Relaxation rate of a facilitated spin chain with a softened constraint

In equilibrium the sites of an infinite chain independently hold 0 or 1, with probabilities 2/3 and 1/3. Site i is redrawn at rate 1 if at least one of the sets {i − 1, i + 2}, {i + 1, i + 2} and {i − 1, i + 1, i + 3} holds only 1's, and at rate 1/20 otherwise. Bound the generator's gap Δ.

All bounds are rounded outwards (lower ones down, upper ones up). The percentage width comes from the printed bounds, as does the percentage after “at least”, which is rounded down.

Minus the generator is H = Σhᵢ, where hᵢ = g(1 − average over site i), and the rate g depends on the context, which is written with a dot for that site. Comparison with independent sites gives Δ ≥ 1/20.

On 2 free sites (in parentheses) between fixed ones, the slowest blocks of H are
0(00,01,10,11)000 (and 3 more with this spectrum): [[2,−1,−1,0], [−2,3,0,−1], [−2,0,3,−1], [0,−2,−2,4]]/60, eigenvalues 0, 1/20 (×2), 1/10
0(00,01,10,11)010 (and 2 more with this spectrum): [[2,−1,−1,0], [−2,3,0,−1], [−2,0,22,−20], [0,−2,−40,42]]/60, characteristic polynomial x(20x − 1)(600x² − 660x + 41), eigenvalues 0, 1/20, (33 − √843)/60, (33 + √843)/60
0(00,01,10,11)101 (and 2 more with this spectrum): [[2,−1,−1,0], [−2,22,0,−20], [−2,0,22,−20], [0,−40,−40,80]]/60, characteristic polynomial x(30x − 11)(30x² − 52x + 3), eigenvalues 0, (26 − √586)/30, 11/30, (26 + √586)/30
0(00,01,10,11)110 (and 2 more with this spectrum): [[21,−20,−1,0], [−40,60,0,−20], [−2,0,22,−20], [0,−40,−40,80]]/60, characteristic polynomial x(x − 1)(60x² − 123x + 25), eigenvalues 0, 0.229, 1, 1.82
1(00,01,10,11)100: [[21,−1,−20,0], [−2,22,0,−20], [−40,0,41,−1], [0,−40,−2,42]]/60, eigenvalues 0, 1/20, 1, 21/20

On 3 free sites, the slowest blocks of H are
0(000,001,010,011,100,101,110,111)000 (and 1 more with this spectrum): [[3,−1,−1,0,−1,0,0,0], [−2,4,0,−1,0,−1,0,0], [−2,0,4,−1,0,0,−1,0], [0,−2,−2,24,0,0,0,−20], [−2,0,0,0,4,−1,−1,0], [0,−2,0,0,−2,5,0,−1], [0,0,−2,0,−2,0,5,−1], [0,0,0,−40,0,−2,−2,44]]/60, characteristic polynomial x(20x − 1)²(10x − 1)²(18000x³ − 22500x² + 3630x − 137), eigenvalues 0, 1/20 (×2), 0.0569, 1/10 (×2), 0.125, …
0(000,001,010,011,100,101,110,111)100: [[3,−1,−1,0,−1,0,0,0], [−2,23,0,−20,0,−1,0,0], [−2,0,4,−1,0,0,−1,0], [0,−40,−2,62,0,0,0,−20], [−2,0,0,0,23,−1,−20,0], [0,−2,0,0,−2,24,0,−20], [0,0,−2,0,−40,0,43,−1], [0,0,0,−40,0,−40,−2,82]]/60, eigenvalues 0, 1/20, 0.0641, 0.0822, 0.265, …

Upper bounds. A test function Σₓe^(ikx)uₓ gives Δ ≤ f/S, its Dirichlet form over its variance, per site. Below, [w] is 1 where the string w occurs and 0 elsewhere. For u = [000] at k = 0, f sums probability × rate × |change|² over one direction of each move that contributes: 00(1→0)00 16/243 × 1/30 × 9; 00(1→0)01 8/243 × 1/30 × 4; 00(1→0)10 8/243 × 1/30 × 1; 00(1→0)11 4/243 × 2/3 × 1; 10(1→0)00 8/243 × 1/30 × 4; 10(1→0)01 4/243 × 1/30 × 1; 1(1→0)00 4/81 × 1/30 × 1. S is the Fourier sum of the covariances at all distances, and both come from unrounded values. The best few distinct bounds from each length of string, with k the best multiple of π/2 or π/3 for each u:
u | mean | covariance at distance 0, 1, … | k | S | f | Δ ≤
[0] | 2/3 | 2/9 | 0 | 2/9 | 202/3645 | 101/405
[00] | 4/9 | 20/81, 8/81 | 0 | 4/9 | 68/1215 | 17/135
[01] | 2/9 | 14/81, −4/81 | 0 | 2/27 | 14/729 | 7/27
[000] | 8/27 | 152/729, 80/729, 32/729 | 0 | 376/729 | 52/1215 | 39/470
[100] | 4/27 | 92/729, −16/729, −16/729 | π/2 | 124/729 | 8/243 | 6/31
[0000] | 16/81 | 1040/6561, 608/6561, 320/6561, 128/6561 | 0 | 3152/6561 | 0.0411 | 0.0856
[00000] | 32/243 | 0.114, 0.0704, 0.0412, 0.0217, … | 0 | 0.398 | 0.0366 | 0.0920
[000000] | 64/729 | 0.0801, 0.0508, 0.0313, 0.0183, … | 0 | 0.308 | 0.0310 | 0.101
Optimizing u on 2, 3, 7, 9 sites (2, 4, 64, 256 parameters, 0.5 s) gives Δ ≤ 0.116, 0.0803, 0.0719, 0.0715 at k = 0.

Lower bounds. Let εₘ be the least nonzero level of m consecutive terms with the worst fixed boundary. Terms more than 3 apart commute, so their products are ≥ 0, and ‖h‖ ≤ 1. Squaring the block and adding its translates, as Knabe did, then gives Δ ≥ (mεₘ − 3²)/(m − 3), which no length below makes positive. More flexibly, a semidefinite program makes Σᵢⱼhᵢhⱼ/(m − |i − j|) − γΣhᵢ/m + Y⊗1 − 1⊗Y ≥ 0 on the block, where Y acts on the excited states of m − 1 terms, within each class of strings that they connect. Over all translates Y cancels and only distant products are missing, so H² ≥ γH and Δ ≥ γ.
m | largest matrix | εₘ ≥ | that boundary | unknowns in Y | γ | seconds
4 | 16 | 1/20 | 0…000 | 448 | fails (≈ −0.0095) | 0.1
5 | 32 | 1/20 | 0…000 | 1920 | 0.0675 | 2
6 | 64 | 1/20 | 0…000 | 7936 | 0.0703 | 80
7 | 128 | 0.049999 | 0…000 | – | not run | 0.1
8 | 256 | 0.049999 | 0…000 | – | not run | 0.5

What mattered at m = 5. Each version of that inequality is limited by a worst block state (uncertified), whose products at distance 0, 1, … add up to about the best γ, in units of its energy. With Y = 0 it has 13, 58, 8, 16, 5% of its energy on successive terms (averaged over degenerate states), whereas Y forces equal shares.
version | % of its energy in the leading contexts | products by distance | γ
Y = 0 | 0·110: 16, 1·011: 13, 0·111: 12, 1·101: 12, the rest: 47 | 0.686, −0.155, −0.525, −0.151, 0.033 | none
no products beyond distance 3 | 0·000: 24, 1·000: 12, 0·100: 10, 0·001: 10, the rest: 44 | 0.2689, −0.0704, −0.1541, −0.0016 | 0.0428
full | 0·000: 35, 0·001: 16, 1·000: 11, 0·100: 9, the rest: 29 | 0.1735, −0.0531, −0.0666, 0.0064, 0.0074 | 0.0675

So 0.0703 ≤ Δ ≤ 0.0715, a width of 1.7% of the upper bound. The level ε₈ ≤ 0.050001, with ≈0, ≈0, ≈0, ≈0, ≈0, ≈0, 40, 60% of its energy on successive terms (averaged over its degenerate states), lies at least 28% below Δ: the ends put it inside the bulk gap.